# Superexchange as a rigorous lower bound: one C–H σ bond and one unpaired electron of the radical cation of 1,3,5-triazine with its C5–H9 bond stretched to 2.00 Å

C₃H₃N₃⁺, the radical cation of 1,3,5-triazine (SMILES c1ncncn1, with its heavy atoms numbered from the left), with its C5–H9 bond stretched from 1.09 to 2.00 Å. We keep 3 electrons in 3 atom-centred combinations of ROHF/6-31G orbitals of the doublet, and freeze the other 38. They are 1 = sp(C5→H9), 2 = s(H9), 3 = sp(N6). Only the Coulomb integrals (pp|qq) are kept, and the mean field of the others is included in h.

H = Σ h_pq E_pq + ½ Σ (pq|rs) (E_pq E_rs − δ_qr E_ps), where E_pq = a†_p↑ a_q↑ + a†_p↓ a_q↓. It is defined by these rounded integrals, in units of 10 millihartree, with h_pq = h_qp and (pq|rs) = (qp|rs) = (rs|pq). Any others are zero.
h11 = −152, h22 = −117, h33 = −143, h12 = −12, h13 = −6
(11|11) = 71, (11|22) = 33, (11|33) = 30, (22|22) = 66, (22|33) = 18, (33|33) = 69

Proved bounds are rounded outwards, and the gaps between them come from the printed numbers. Means, estimates and other approximate numbers below are rounded one at a time, so a list of them can miss its exact total in the last digit, and one that shows as zero may just be small. The bounds and gains that are used to compare choices come from unrounded coefficients, so a proof with rounded ones can differ from them. Choices that are combined are tuned again together, so their gains do not simply add.

The aim is to bound the lowest energy E of 3 electrons from below, starting from the limit of weak hopping. Write n_p = E_pp, T_pq = E_pq + E_qp and S_p for the spin in orbital p, with numbers in place of subscripts, as in T12.

## Charges, spins and hops

H = D − 12 T12 − 6 T13,
where D depends only on the occupations. It is Σ h_pp n_p, plus (pp|pp) for each doubly occupied orbital, plus (pp|qq) n_p n_q for each p < q.

Writing the occupations of orbitals 1 to 3 in a row, D is lowest for 111, where it is −331. If the hops t T_pq between two singly occupied orbitals lead to occupations that are higher by Δ and Δ′, second-order perturbation theory lowers their singlet by J ≈ 2t²/Δ + 2t²/Δ′. That is Anderson's superexchange, which is an estimate and not a bound.

| hop | t | rise in D | estimated J |
| --- | --- | --- | --- |
| T12 | −12 | 15 (to 201), 56 (to 021) | 24.34 |
| T13 | −6 | 47 (to 210), 33 (to 012) | 3.71 |

## A trial state

H is small enough to diagonalize numerically, so we use the ground state to choose the total spin and up to six ways to pair the spins. Start from a spin state Φ with the occupations 111, creating the electrons in the order of their orbitals. A bracket [pq] means that the spins of p and q are ↑↓ − ↓↑, and any other lone spin is up. Then mix in the hops, with amplitudes that are tuned between 0 and twice the estimate −t/Δ, and rounded:
Φ = 10[12] + [13]
X = 0.52 E12 + 0.21 E21 + 0.13 E13 + 0.23 E31
ψ = (1 + X + X²/2) Φ
Summing exactly over its determinants gives, for the main couplings and hops,
⟨S1·S2⟩ ≈ −0.51, ⟨S1·S3⟩ ≈ −0.06
⟨T12⟩ ≈ 1.64, ⟨T13⟩ ≈ 0.36
The hops contribute −21.849 to its energy and the rest of H −324.204, both rounded up, so E ≤ −346.05.

## Completing the square on each hop

When orbitals p and q hold two electrons, T_pq connects only their singlet |s⟩ to |20⟩ and |02⟩, each with the amplitude √2. For any α, α′ > 0 take the vectors x = α|20⟩ + √2 t|s⟩ and y = α′|02⟩ + √2 t|s⟩. The nonnegative operator xx†/α + yy†/α′ is then that part of t T_pq, plus α|20⟩⟨20| + α′|02⟩⟨02| + J|s⟩⟨s|. When they hold one or three electrons, T_pq has the eigenvalues ±1, so t T_pq + |t| ≥ 0. Altogether,
t T_pq ≥ −F(n_p, n_q) − J |s⟩⟨s|, with J = 2t²/α + 2t²/α′,
where F(2, 0) = α, F(0, 2) = α′, F = |t| when n_p + n_q is odd, and F = 0 otherwise. On singly occupied orbitals |s⟩⟨s| = ¼ − S_p·S_q.

A larger α gives a smaller J, but it is taken from the energy of the ionic occupations, which mustn't sink below the rest. So α can be about Δ, less |t| for each other hop that the transfer leaves with an odd number of electrons, plus the spin energy that the transfer destroys. Occupations with two transfers limit the sum of two α, and at a fixed sum, Σ t²/α is least with each α in proportion to |t|. These values were tuned numerically, and each J is rounded up. To allow for rounding, the tuning for a proof keeps 1.5 millihartree to spare on all the occupations but those of Φ.

| hop | Σ of the sizes of the other hops at its ends | α | α′ | J |
| --- | --- | --- | --- | --- |
| T12 | 6 | 25 | 66 | 15.89 |
| T13 | 12 | 51 | 37 | 3.36 |

Now H is at least D − Σ F plus spin terms. These are −J/4 for each hop whose orbitals are both singly occupied, and the Heisenberg model
15.89 S1·S2 + 3.36 S1·S3

## Bounding the spins

Each S_p·S_q lies between −¾ and ¼, which gives about −14.44. But a spin can't satisfy all its couplings at once, so split the model into clusters and bound each whole. Three spins with the couplings a, b and c have their lowest doublet at −(a + b + c)/4 − ½ √(a² + b² + c² − ab − bc − ca), because adding (a + b + c)/4 leaves an operator whose square is constant on doublets.

- 15.89 S1·S2 + 3.36 S1·S3 has a, b, c = 15.89, 3.36, 0, so the lowest doublet is near −12.06 and the state with all spins up near 4.81. It is at least −12.07.

With −J/4 for each hop between lone spins, summed and rounded down, the spin terms in 111 are at least −12.07 − 4.82 = −16.89.

## Checking the occupations

An empty or doubly occupied orbital has no spin, so it drops out of its clusters, and what is left of each is bounded in the same way, rounding down. What remains is a classical problem: to find the lowest total among the 7 ways to occupy the orbitals. The closest contenders are these.

| occupations | D − D(111) | Σ F | spin terms, at least | total |
| --- | --- | --- | --- | --- |
| 111 | 0 | 0 | −16.89 | −16.89 |
| 201 | 15 | 31 | 0 | −16 |
| 012 | 33 | 49 | 0 | −16 |
| 210 | 47 | 63 | 0 | −16 |
| 021 | 56 | 72 | 0 | −16 |

The other 2 have totals of at least 4. Hence E ≥ −331 − 16.89 = −347.89.

The lower bound is at most 1.84 below the upper bound. Evaluating each nonnegative part in ψ shows where that slack lies.

| part | slack |
| --- | --- |
| the squares for T12 | 0.18 |
| the squares for T13 | 1.18 |
| the bounds on the spin terms | 0.01 |
| occupations whose total isn't the lowest | 0.47 |

## Result

So −347.89 ≤ E ≤ −346.05 is proved for this Hamiltonian. The window is 1.84 wide (about 18 millihartree). Diagonalizing in floating point gives E ≈ −346.10, which isn't part of the proof.

# The same method for one C–N π bond and one Si–N σ bond of the molecule C1=C[SiH]=N1 with its Si–N bond stretched to 2.50 Å

The molecule C₂H₃NSi (SMILES C1=C[SiH]=N1, with its heavy atoms numbered from the left), with its Si–N bond stretched from 1.67 to 2.50 Å. Bond lengths in Å: C1–N 1.26. We keep 4 electrons in 4 atom-centred combinations of RHF/6-31G orbitals, and freeze the other 32. They are 1 = sp(Si→N), 2 = p(N→Si), 3 = pz(C1), 4 = pz(N). Only the Coulomb integrals (pp|qq) and the larger exchange integrals (pq|pq) are kept, and the mean field of the others is included in h.

H = Σ h_pq E_pq + ½ Σ (pq|rs) (E_pq E_rs − δ_qr E_ps), where E_pq = a†_p↑ a_q↑ + a†_p↓ a_q↓. It is defined by these rounded integrals, in units of 10 millihartree, with h_pq = h_qp and (pq|rs) = (qp|rs) = (rs|pq). Any others are zero.
h11 = −109, h22 = −175, h33 = −123, h44 = −172, h12 = −13, h34 = −17
(11|11) = 43, (11|22) = 28, (11|33) = 23, (11|44) = 25, (22|22) = 69, (22|33) = 33, (22|44) = 62, (33|33) = 60, (33|44) = 35, (44|44) = 71
(24|24) = 4

The aim is to bound the lowest energy E of 4 electrons from below, starting from the limit of weak hopping.

## Charges, spins and hops

An exchange integral K = (pq|pq) contributes −2K S_p·S_q − ½ K n_p n_q, and also moves a pair between the occupations (n_p, n_q) = (2, 0) and (0, 2) with the amplitude K. Adding K to the energy of each of those two makes that pair hopping a square. Dropping these squares leaves
H ≥ D − 13 T12 − 17 T34 − 8 S2·S4,
where D depends only on the occupations. It is Σ h_pp n_p, plus (pp|pp) for each doubly occupied orbital, plus ((pp|qq) − ½ K) n_p n_q for each p < q, less K where they hold (2, 0) or (0, 2).

Writing the occupations of orbitals 1 to 4 in a row, D is lowest for 1111, where it is −375.

| hop | t | rise in D | estimated J |
| --- | --- | --- | --- |
| T12 | −13 | 36 (to 2011), 20 (to 0211) | 26.29 |
| T34 | −17 | 45 (to 1120), 16 (to 1102) | 48.97 |

## A trial state

H is small enough to diagonalize numerically, so we use the ground state to choose the total spin and up to six ways to pair the spins. Start from a spin state Φ with the occupations 1111, creating the electrons in the order of their orbitals. A bracket [pq] means that the spins of p and q are ↑↓ − ↓↑. Then mix in the hops, with amplitudes that are tuned between 0 and twice the estimate −t/Δ, and rounded:
Φ = 10[12][34] − [13][24]
X = 0.33 E12 + 0.37 E21 + 0.29 E34 + 0.54 E43
ψ = (1 + X + X²/2) Φ
Summing exactly over its determinants gives, for the main couplings and hops,
⟨S1·S2⟩ ≈ −0.59, ⟨S2·S4⟩ ≈ 0.03, ⟨S3·S4⟩ ≈ −0.54
⟨T12⟩ ≈ 1.60, ⟨T34⟩ ≈ 1.68
The hops contribute −49.35 to its energy and the rest of H −363.09, both rounded up, so E ≤ −412.44.

## Completing the square on each hop

These values were tuned numerically, and each J is rounded up.

| hop | Σ of the sizes of the other hops at its ends | α | α′ | J |
| --- | --- | --- | --- | --- |
| T12 | 0 | 30 | 36 | 20.66 |
| T34 | 0 | 47 | 39 | 27.12 |

Now H is at least D − Σ F plus spin terms. These are −J/4 for each hop whose orbitals are both singly occupied, and the Heisenberg model
20.66 S1·S2 − 8 S2·S4 + 27.12 S3·S4

## Bounding the spins

Each S_p·S_q lies between −¾ and ¼, which gives about −37.84. But a spin can't satisfy all its couplings at once, so split the model into clusters and bound each whole. The formula for three spins also gives the lowest singlet of four spins, with a, b, c = J12 + J34, J13 + J24, J14 + J23 in terms of their couplings. Every level of four spins that isn't a singlet appears among the four states with one spin down.

- 20.66 S1·S2 − 8 S2·S4 + 27.12 S3·S4 has a, b, c = 47.78, −8, 0, so the lowest singlet is near −36.07, the lowest state with one spin down near −15.88 and the state with all spins up near 9.95. It is at least −36.07.

With −J/4 for each hop between lone spins, summed and rounded down, the spin terms in 1111 are at least −36.07 − 11.95 = −48.02.

## Checking the occupations

What remains is a classical problem: to find the lowest total among the 19 ways to occupy the orbitals. The closest contenders are these.

| occupations | D − D(1111) | Σ F | spin terms, at least | total |
| --- | --- | --- | --- | --- |
| 1111 | 0 | 0 | −48.02 | −48.02 |
| 1102 | 16 | 39 | −20.67 | −43.67 |
| 2002 | 23 | 69 | 0 | −46 |
| 0220 | 36 | 83 | 0 | −47 |

The other 15 have totals of at least −43.12. Hence E ≥ −375 − 48.02 = −423.02.

The lower bound is at most 10.58 below the upper bound.

| part | slack |
| --- | --- |
| the squares for T12 | 2.55 |
| the squares for T34 | 2.27 |
| the squares for pair hopping | 0.17 |
| the bounds on the spin terms | 0.01 |
| occupations whose total isn't the lowest | 5.58 |

## Letting α depend on the other orbitals

A transfer can cost much less once other electrons have moved, and a single α has to respect the cheapest case. The least rise in D for each of the main hops between lone spins, first from 1111 and then from any occupations with one electron at each of its ends, is: T12, 20 and −9; T34, 16 and −13.

The other orbitals' occupations commute with T_pq, so its squares may depend on them. When they differ from those in 1111, use other values β and β′ in place of α and α′. The singlet then costs 2t²/β + 2t²/β′, and any excess over J, rounded up, becomes F(1, 1).

With everything optimized again and nothing rounded, the bound would be about −422.39 without any β. From there, using β for one hop would gain (computed, not proved): T12, 4.11; T34, 4.16. Doing it for all of these would gain 5.32. A hop can help with others though not alone, so start from all of them, and leave out each in turn, smallest gain first, if nine tenths of that total remains. Do it for T12 and T34.

| hop | α | α′ | J | β, β′ and F(1, 1) |
| --- | --- | --- | --- | --- |
| T12 | 48 | 32 | 17.61 | 29, 35, 3.71 |
| T34 | 65 | 36 | 24.95 | 42, 35, 5.33 |

The clusters become
- 17.61 S1·S2 − 8 S2·S4 + 24.95 S3·S4 has a, b, c = 42.56, −8, 0, so the lowest singlet is near −32.18, the lowest state with one spin down near −14.98 and the state with all spins up near 8.64. It is at least −32.18.

With −J/4 for each hop between lone spins, summed and rounded down, the spin terms in 1111 are at least −32.18 − 10.64 = −42.82.

| occupations | D − D(1111) | Σ F | spin terms, at least | total |
| --- | --- | --- | --- | --- |
| 1111 | 0 | 0 | −42.82 | −42.82 |
| 1102 | 16 | 39.71 | −17.62 | −41.33 |
| 0211 | 20 | 37.33 | −24.96 | −42.29 |
| 2002 | 23 | 64 | 0 | −41 |
| 2011 | 36 | 53.33 | −24.96 | −42.29 |
| 0220 | 36 | 77 | 0 | −41 |
| 1120 | 45 | 68.71 | −17.62 | −41.33 |

The other 12 have totals of at least −27. Hence E ≥ −375 − 42.82 = −417.82.

The lower bound is at most 5.38 below the upper bound.

| part | slack |
| --- | --- |
| the squares for T12 | 1.45 |
| the squares for T34 | 1.28 |
| the squares for pair hopping | 0.17 |
| the bounds on the spin terms | 0.01 |
| occupations whose total isn't the lowest | 2.46 |
| rounding of the total and of the rows above | 0.01 |

## Result

So −417.82 ≤ E ≤ −412.44 is proved for this Hamiltonian. The window is 5.38 wide (about 54 millihartree). Diagonalizing in floating point gives E ≈ −414.55, which isn't part of the proof.

# The same method for two C–H σ bonds and one lone pair of 1,2-dioxetane with its C2–H7 and C2–H8 bonds stretched to 1.90 Å

1,2-dioxetane (C₂H₄O₂, SMILES C1COO1, with its heavy atoms numbered from the left), with its C2–H7 and C2–H8 bonds stretched from 1.09 to 1.90 Å. We keep 6 electrons in 5 atom-centred combinations of RHF/6-31G orbitals, and freeze the other 26. They are 1 = p(O3), 2 = sp(C2→H7), 3 = s(H7), 4 = sp(C2→H8), 5 = s(H8). Only the Coulomb integrals (pp|qq) and the larger exchange integrals (pq|pq) are kept, and the mean field of the others is included in h.

H = Σ h_pq E_pq + ½ Σ (pq|rs) (E_pq E_rs − δ_qr E_ps), where E_pq = a†_p↑ a_q↑ + a†_p↓ a_q↓. It is defined by these rounded integrals, in units of 5 millihartree, with h_pq = h_qp and (pq|rs) = (qp|rs) = (rs|pq). Any others are zero.
h11 = −472, h22 = −462, h33 = −329, h44 = −462, h55 = −329, h12 = −17, h13 = 2, h14 = 17, h15 = −2, h23 = −26, h24 = −16, h25 = −3, h34 = −3, h35 = −3, h45 = −26
(11|11) = 164, (11|22) = 62, (11|33) = 38, (11|44) = 62, (11|55) = 38, (22|22) = 139, (22|33) = 67, (22|44) = 110, (22|55) = 50, (33|33) = 132, (33|44) = 50, (33|55) = 33, (44|44) = 139, (44|55) = 67, (55|55) = 132
(24|24) = 10

The aim is to bound the lowest energy E of 6 electrons from below, starting from the limit of weak hopping.

## Charges, spins and hops

An exchange integral K = (pq|pq) contributes −2K S_p·S_q − ½ K n_p n_q, and also moves a pair between the occupations (n_p, n_q) = (2, 0) and (0, 2) with the amplitude K. Adding K to the energy of each of those two makes that pair hopping a square. Dropping these squares leaves
H ≥ D − 17 T12 + 2 T13 + 17 T14 − 2 T15 − 26 T23 − 16 T24 − 3 T25 − 3 T34 − 3 T35 − 26 T45 − 20 S2·S4,
where D depends only on the occupations. It is Σ h_pp n_p, plus (pp|pp) for each doubly occupied orbital, plus ((pp|qq) − ½ K) n_p n_q for each p < q, less K where they hold (2, 0) or (0, 2).

Writing the occupations of orbitals 1 to 5 in a row, D is lowest for 21111, where it is −1590.

| hop | t | rise in D | estimated J |
| --- | --- | --- | --- |
| T12 | −17 | 69 (to 12111) | none |
| T13 | 2 | 99 (to 11211) | none |
| T14 | 17 | 69 (to 11121) | none |
| T15 | −2 | 99 (to 11112) | none |
| T23 | −26 | 59 (to 22011), 78 (to 20211) | 40.25 |
| T24 | −16 | 24 (to 22101), 24 (to 20121) | 42.67 |
| T25 | −3 | 76 (to 22110), 95 (to 20112) | 0.43 |
| T34 | −3 | 95 (to 21201), 76 (to 21021) | 0.43 |
| T35 | −3 | 99 (to 21210), 99 (to 21012) | 0.36 |
| T45 | −26 | 59 (to 21120), 78 (to 21102) | 40.25 |

## A trial state

H is small enough to diagonalize numerically, so we use the ground state to choose the total spin and up to six ways to pair the spins. Start from a spin state Φ with the occupations 21111, creating the electrons in the order of their orbitals. A bracket [pq] means that the spins of p and q are ↑↓ − ↓↑. Then mix in the hops, with amplitudes that are tuned between 0 and twice the estimate −t/Δ, and rounded:
Φ = [23][45]
X = 0.23 E21 − 0.04 E31 − 0.23 E41 + 0.04 E51 + 0.33 E23 + 0.3 E32 + 0.22 E24 + 0.22 E42 + 0.08 E25 + 0.08 E43 + 0.33 E45 + 0.3 E54
ψ = (1 + X + X²/2) Φ
Summing exactly over its determinants gives, for the main couplings and hops,
⟨S2·S3⟩ ≈ −0.57, ⟨S2·S4⟩ ≈ −0.02, ⟨S4·S5⟩ ≈ −0.57
⟨T12⟩ ≈ 0.38, ⟨T14⟩ ≈ −0.38, ⟨T23⟩ ≈ 1.48, ⟨T24⟩ ≈ 0.33, ⟨T45⟩ ≈ 1.48
The hops contribute −96.055 to its energy and the rest of H −1558.867, both rounded up, so E ≤ −1654.92.

## Completing the square on each hop

These values were tuned numerically, and each J is rounded up.

| hop | Σ of the sizes of the other hops at its ends | α | α′ | J |
| --- | --- | --- | --- | --- |
| T12 | 66 | 16 | 159 | 39.77 |
| T13 | 68 | 2.8 | 43 | 3.05 |
| T14 | 66 | 16 | 159 | 39.77 |
| T15 | 68 | 2.8 | 43 | 3.05 |
| T23 | 44 | 71 | 70 | 38.36 |
| T24 | 92 | 25 | 25 | 40.96 |
| T25 | 90 | 46 | 61 | 0.69 |
| T34 | 90 | 61 | 46 | 0.69 |
| T35 | 62 | 5.4 | 5.4 | 6.67 |
| T45 | 44 | 71 | 70 | 38.36 |

A hop that has an odd number of electrons in 21111 itself would lose a whole |t| there. But its two values of F need only have a product of at least t², so move most of the cost to the other side:
T12: F(1, 2) = 43 and F(2, 1) = 6.73
T13: F(1, 2) = 18 and F(2, 1) = 0.23
T14: F(1, 2) = 43 and F(2, 1) = 6.73
T15: F(1, 2) = 18 and F(2, 1) = 0.23

Now H is at least D − Σ F plus spin terms. These are −J/4 for each hop whose orbitals are both singly occupied, and the Heisenberg model
39.77 S1·S2 + 3.05 S1·S3 + 39.77 S1·S4 + 3.05 S1·S5 + 38.36 S2·S3 + 20.96 S2·S4 + 0.69 S2·S5 + 0.69 S3·S4 + 6.67 S3·S5 + 38.36 S4·S5

## Bounding the spins

In 21111 only orbitals 2, 3, 4 and 5 have spins, so concentrate on the couplings among those, and bound each of the others by itself. Each S_p·S_q lies between −¾ and ¼, which gives about −79.30. But a spin can't satisfy all its couplings at once, so split the model into clusters and bound each whole.

- 38.36 S2·S3 + 20.96 S2·S4 + 0.69 S2·S5 + 0.69 S3·S4 + 6.67 S3·S5 + 38.36 S4·S5 has a, b, c = 76.72, 27.63, 1.38, so the lowest singlet is near −59.55, the lowest state with one spin down near −27.05 and the state with all spins up near 26.43. It is at least −59.56.

With −J/4 for each hop between lone spins, summed and rounded down, the spin terms in 21111 are at least −59.56 − 31.44 = −91.

## Checking the occupations

What remains is a classical problem: to find the lowest total among the 45 ways to occupy the orbitals. The closest contenders are these.

| occupations | D − D(21111) | Σ F | spin terms, at least | total |
| --- | --- | --- | --- | --- |
| 21111 | 0 | 13.92 | −91 | −104.92 |
| 12111 and one more with the same numbers | 69 | 88 | −86.28 | −105.28 |
| 22002 and one more with the same numbers | 89 | 190.2 | 0 | −101.2 |
| 12102 and one more with the same numbers | 106 | 205 | −3.06 | −102.06 |
| 20202 | 194 | 294 | 0 | −100 |
| 02121 | 283 | 380 | −6.68 | −103.68 |
| 02220 and one more with the same numbers | 382 | 483.4 | 0 | −101.4 |

The other 34 have totals of at least −85.12. Hence E ≥ −1590 − 105.28 = −1695.28.

The lower bound is at most 40.36 below the upper bound.

| part | slack |
| --- | --- |
| the squares for T12 | 2.03 |
| the squares for T14 | 2.03 |
| the squares for T23 | 4.51 |
| the squares for T24 | 7.62 |
| the squares for T45 | 4.51 |
| the squares for the weaker hops | 8.68 |
| the squares for pair hopping | 0.68 |
| the bounds on the spin terms | 2.32 |
| occupations whose total isn't the lowest | 7.98 |

## Letting α depend on the other orbitals

The least rise in D for each of the main hops between lone spins, first from 21111 and then from any occupations with one electron at each of its ends, is: T23, 59 and 11; T24, 24 and −10; T25, 76 and 61; T34, 76 and 61; T35, 99 and 65; T45, 59 and 11.

The other orbitals' occupations commute with T_pq, so its squares may depend on them. When they differ from those in 21111, use other values β and β′ in place of α and α′.

With everything optimized again and nothing rounded, the bound would be about −1693.71 without any β. From there, using β for one hop would gain (computed, not proved): T23, 6.40; T24, 5.48; T25, 0.00; T34, 0.00; T35, 0.59; T45, 6.40. Doing it for all of these would gain 9.69. A hop can help with others though not alone, so start from all of them, and leave out each in turn, smallest gain first, if nine tenths of that total remains. Do it for T24 and T45.

| hop | α | α′ | J | β, β′ and F(1, 1) |
| --- | --- | --- | --- | --- |
| T12 | 19 | 144 | 34.44 | none |
| T13 | 3.2 | 49 | 2.67 | none |
| T14 | 21 | 165 | 31.03 | none |
| T15 | 3.2 | 43 | 2.69 | none |
| T23 | 73 | 76 | 36.32 | none |
| T24 | 33 | 34 | 30.58 | 16, 15, 35.56 |
| T25 | 48 | 54 | 0.71 | none |
| T34 | 55 | 40 | 0.78 | none |
| T35 | 7.1 | 7.2 | 5.04 | none |
| T45 | 80 | 81 | 33.6 | 60, 61, 11.1 |

T12: F(1, 2) = 36 and F(2, 1) = 8.03
T13: F(1, 2) = 8 and F(2, 1) = 0.5
T14: F(1, 2) = 42 and F(2, 1) = 6.89
T15: F(1, 2) = 16 and F(2, 1) = 0.25

The clusters become
- 36.32 S2·S3 + 10.58 S2·S4 + 0.71 S2·S5 + 0.78 S3·S4 + 5.04 S3·S5 + 33.6 S4·S5 has a, b, c = 69.92, 15.62, 1.49, so the lowest singlet is near −53.04, the lowest state with one spin down near −21.48 and the state with all spins up near 21.76. It is at least −53.05.

With −J/4 for each hop between lone spins, summed and rounded down, the spin terms in 21111 are at least −53.05 − 26.76 = −79.81.

| occupations | D − D(21111) | Σ F | spin terms, at least | total |
| --- | --- | --- | --- | --- |
| 21111 | 0 | 15.67 | −79.81 | −95.48 |
| 22101 | 24 | 112.75 | −5.04 | −93.79 |
| 21120 | 59 | 116.73 | −36.32 | −94.05 |
| 22011 | 59 | 119.44 | −33.6 | −94.04 |
| 11121 | 69 | 87 | −77.68 | −95.68 |
| 12111 | 69 | 92.1 | −71.59 | −94.69 |
| 21102 | 78 | 135.53 | −36.32 | −93.85 |
| 20211 | 78 | 138.24 | −33.6 | −93.84 |
| 11112 | 99 | 83.56 | −112.9 | −97.46 |
| 11211 | 99 | 86.66 | −110.24 | −97.9 |

The other 35 have totals of at least −93.04. Hence E ≥ −1590 − 97.9 = −1687.9.

The lower bound is at most 32.98 below the upper bound.

| part | slack |
| --- | --- |
| the squares for T12 | 2.94 |
| the squares for T14 | 2.41 |
| the squares for T23 | 3.63 |
| the squares for T24 | 6.19 |
| the squares for T45 | 3.17 |
| the squares for the weaker hops | 8.33 |
| the squares for pair hopping | 0.68 |
| the bounds on the spin terms | 1.38 |
| occupations whose total isn't the lowest | 4.24 |
| rounding of the total and of the rows above | 0.01 |

## Result

So −1687.90 ≤ E ≤ −1654.92 is proved for this Hamiltonian. The window is 32.98 wide (about 165 millihartree). Diagonalizing in floating point gives E ≈ −1657.71, which isn't part of the proof.